Weighted clusters for the spin-1/2 XY model in a field on the triangular lattice with third-neighbour bonds, J = (1, 0.2), Δ = 0, h = 0.5

Spins 1/2 sit on the infinite triangular lattice with third-neighbour bonds. Its 2D cell has one site (A), and A(1,0) is A shifted by (1,0) cells. Each cell's six bonds form two symmetry classes:
class 1, J₁ = 1: A–A(1,0), A–A(0,1), A–A(1,−1) (first neighbours, making a connected net)
class 2, J₂ = 0.2: A–A(2,0), A–A(0,2), A–A(2,−2) (third neighbours, making separate nets)
H = Σ J (SˣᵢSˣⱼ + SʸᵢSʸⱼ + Δ SᶻᵢSᶻⱼ) − h Σ Sᶻᵢ counts each bond once, with Δ = 0, h = 0.5 and ħ = 1. Bound the ground-state energy per site, e.

Bounds are rounded outwards (lower ones down, upper ones up). Gaps and percentages come from the printed numbers.

Let t₁, t₂ be the means of ⟨SˣSˣ + SʸSʸ⟩ over each class, z₁, z₂ those of ⟨SᶻSᶻ⟩ over each class and m that of ⟨Sᶻ⟩ over the sites. Then e = 3t₁ + 0.6 t₂ − 0.5 m. Let each bond take the field (5/72)|J| from each end. One bond splits by its total Sᶻ, with levels −0.5, 0.5, −5/72, 5/72 in class 1; −0.1, 0.1, −1/72, 1/72 in class 2. Term by term, e ≥ −3 × 0.5 − 3 × 0.1 = −1.8000.

Any state bounds e from above. These repeat a unit along the given cell vectors, perhaps with commuting or disjoint gates on top, so that interval arithmetic can evaluate them on the infinite lattice.
optimized unit | repeated by | e ≤
three unentangled spins | (1,1) (1,−2) | −0.4847
three spins with 18 commuting gates exp(−iθSᶻSᶻ), one a bond, in local axes | (1,1) (1,−2) | −0.5013
one 15-site cluster | (3,−3) (1,4) | −0.4965
one 16-site and one 2-site cluster joined by three 4-site gates | (4,−2) (1,4) | −0.5016

For Anderson's cluster bound, spread one cell's total couplings, 3 for t₁, 0.6 for t₂, 0 for z₁, 0 for z₂ and −0.5 for m, over the matching terms in a cluster, to make an operator W. Averaged over its symmetry copies, ⟨W⟩ = e in the ground state, so e ≥ λ for its lowest eigenvalue λ. The weights can be tuned, and other terms added with weights that cancel over equivalent places, since neither changes that average. These are six of 50 clusters tried with tuned weights, each the best trade-off of bound and simplicity in its size range, except V, picked as a weaker contrast:
I, A with four of its twelve neighbours: A, A(−1,0), A(1,0), A(0,−1), A(−1,1)
II, A with six of its twelve neighbours: A, A(1,0), A(−1,0), A(0,1), A(0,−1), A(1,−1), A(−1,1)
III, a triangle with six of its 22 neighbours: A, A(1,0), A(−1,0), A(2,0), A(−2,0), A(0,1), A(0,−1), A(1,−1), A(−1,1)
IV, a class-1 triangle with nine of its 21 neighbours: A, A(1,0), A(0,1), A(1,1), A(1,−1), A(−1,1), A(−1,0), A(0,−1), A(2,0), A(0,2), A(2,−1), A(−1,2)
V, a square with eight of its 25 neighbours: A, A(1,0), A(−1,2), A(0,2), A(1,1), A(−1,1), A(1,−1), A(−1,3), A(−1,0), A(2,0), A(1,2), A(−2,2)
VI, a class-1 bond with twelve of its 18 neighbours: A, A(1,0), A(0,1), A(1,−1), A(−1,0), A(2,0), A(0,−1), A(1,1), A(−1,1), A(2,−1), A(0,2), A(1,−2), A(−1,2), A(2,−2)

The table has certified lower bounds on e, with the number of free weights in brackets. The gap is from a row's best bound to the best trial state's energy, relative to that energy's magnitude, 0.5016.
cluster | sites | bonds by class | equal weights | tuned weights | added pair terms | added three-site terms | gap | seconds
I | 5 | 6+1 | −0.9009 | −0.6012 (9) | −0.6012 (11) | −0.5905 (22) | 18% | 0.1
II | 7 | 12+3 | −0.7047 | −0.5657 (3) | none free | −0.5588 (7) | 11% | 0.6
III | 9 | 14+5 | −0.6888 | −0.5462 (15) | −0.5456 (19) | −0.5429 (71) | 8.2% | 3
IV | 12 | 24+12 | −0.5749 | −0.5303 (14) | −0.5286 (20) | −0.5279 (127) | 5.2% | 46
V | 12 | 18+15 | −0.5702 | −0.5488 (5) | −0.5463 (7) | −0.5399 (29) | 7.6% | 7
VI | 14 | 29+16 | −0.5612 | −0.5263 (28) | −0.5240 (48) | not run | 4.5% | 24
On VI, tuned weights close 59% of the gap from −0.5612 and added pair terms 3.9%.

Number the sites of II from 1 to 7. Each row's terms share its weight evenly.
for | terms | equal weight | mean in a ground state of that W | tuned weight
t₁ | 1–2, 1–3, 1–4, 1–5, 1–6, 1–7 | 1.5 | −0.021 | 2.35
t₁ | 2–4, 2–6, 3–5, 3–7, 4–7, 5–6 | 1.5 | −0.310 | 0.65
t₂ | 2–3, 4–5, 6–7 | 0.6 | −0.288 | 0.6
z₁ | 1–2, 1–3, 1–4, 1–5, 1–6, 1–7 | 0 | −0.002 | −0.32
z₁ | 2–4, 2–6, 3–5, 3–7, 4–7, 5–6 | 0 | −0.074 | 0.32
z₂ | 2–3, 4–5, 6–7 | 0 | −0.056 | 0
m | 1 | −1/14 | 0.476 | −0.17
m | 2, 3, 4, 5, 6, 7 | −3/7 | 0.004 | −0.33
Equal weights let t₁ be −0.310 on 2–4 but −0.021 on the equivalent 1–2. Tuning gives these two terms the weights 0.11 and 0.39, and both means become −0.138 in a mixture of the tuned W's lowest states. For total Sᶻ = −3/2, −1/2, 1/2, 3/2, 5/2, W's lowest levels are −0.4114, −0.5371, −0.5659, −0.5655, −0.4486, and no other sector goes below the least of them. With these rounded weights, interval Cholesky factorization proves W ≥ −0.5659, so e ≥ −0.5659. The table's −0.5657 comes from a separate certificate, with the weights tuned to seven decimals.

The best lower bound is the table's entry for VI with added pair terms, whose certificate isn't printed. So −0.5240 ≤ e ≤ −0.5016, which is 0.0169 to 0.0393 below the unentangled state's −0.4847. Diagonalizing 15 sites with periods (4,−3) (1,3) gives an uncertified −0.4290, which the upper bound rules out for the infinite lattice.
uncertified mean | optimum of cluster VI | best trial state | difference × coefficient in e
t₁ | −0.1293 | −0.1236 | 0.0171
t₂ | −0.1213 | −0.1110 | 0.0062
z₁ | −0.0124 | −0.0024 | 0.0000
z₂ | −0.0014 | 0.0146 | 0.0000
m | 0.1268 | 0.1285 | −0.0009
The last column adds up to 0.0224, which is cluster VI's gap.

Retuning cluster IV, without added terms, at other values of h gives these bounds, beside some of its uncertified means:
h | e ≥ | m
0.1 | −0.5026 | 0.002
0.3 | −0.5125 | 0.08
0.7 | −0.5612 | 0.17
0.9 | −0.6017 | 0.25
1.3 | −0.7076 | 0.33
Used as a trial state at another h, the original ground state has energy e + (−m)(h − 0.5), which can't be below that row's bound. Since e ≤ −0.5016, h = 0.9 gives m ≤ (−0.6017 + 0.5016)/(−0.4) ≤ 0.251 and h = 0.1 gives m ≥ (−0.5026 + 0.5016)/0.4 ≥ −0.003.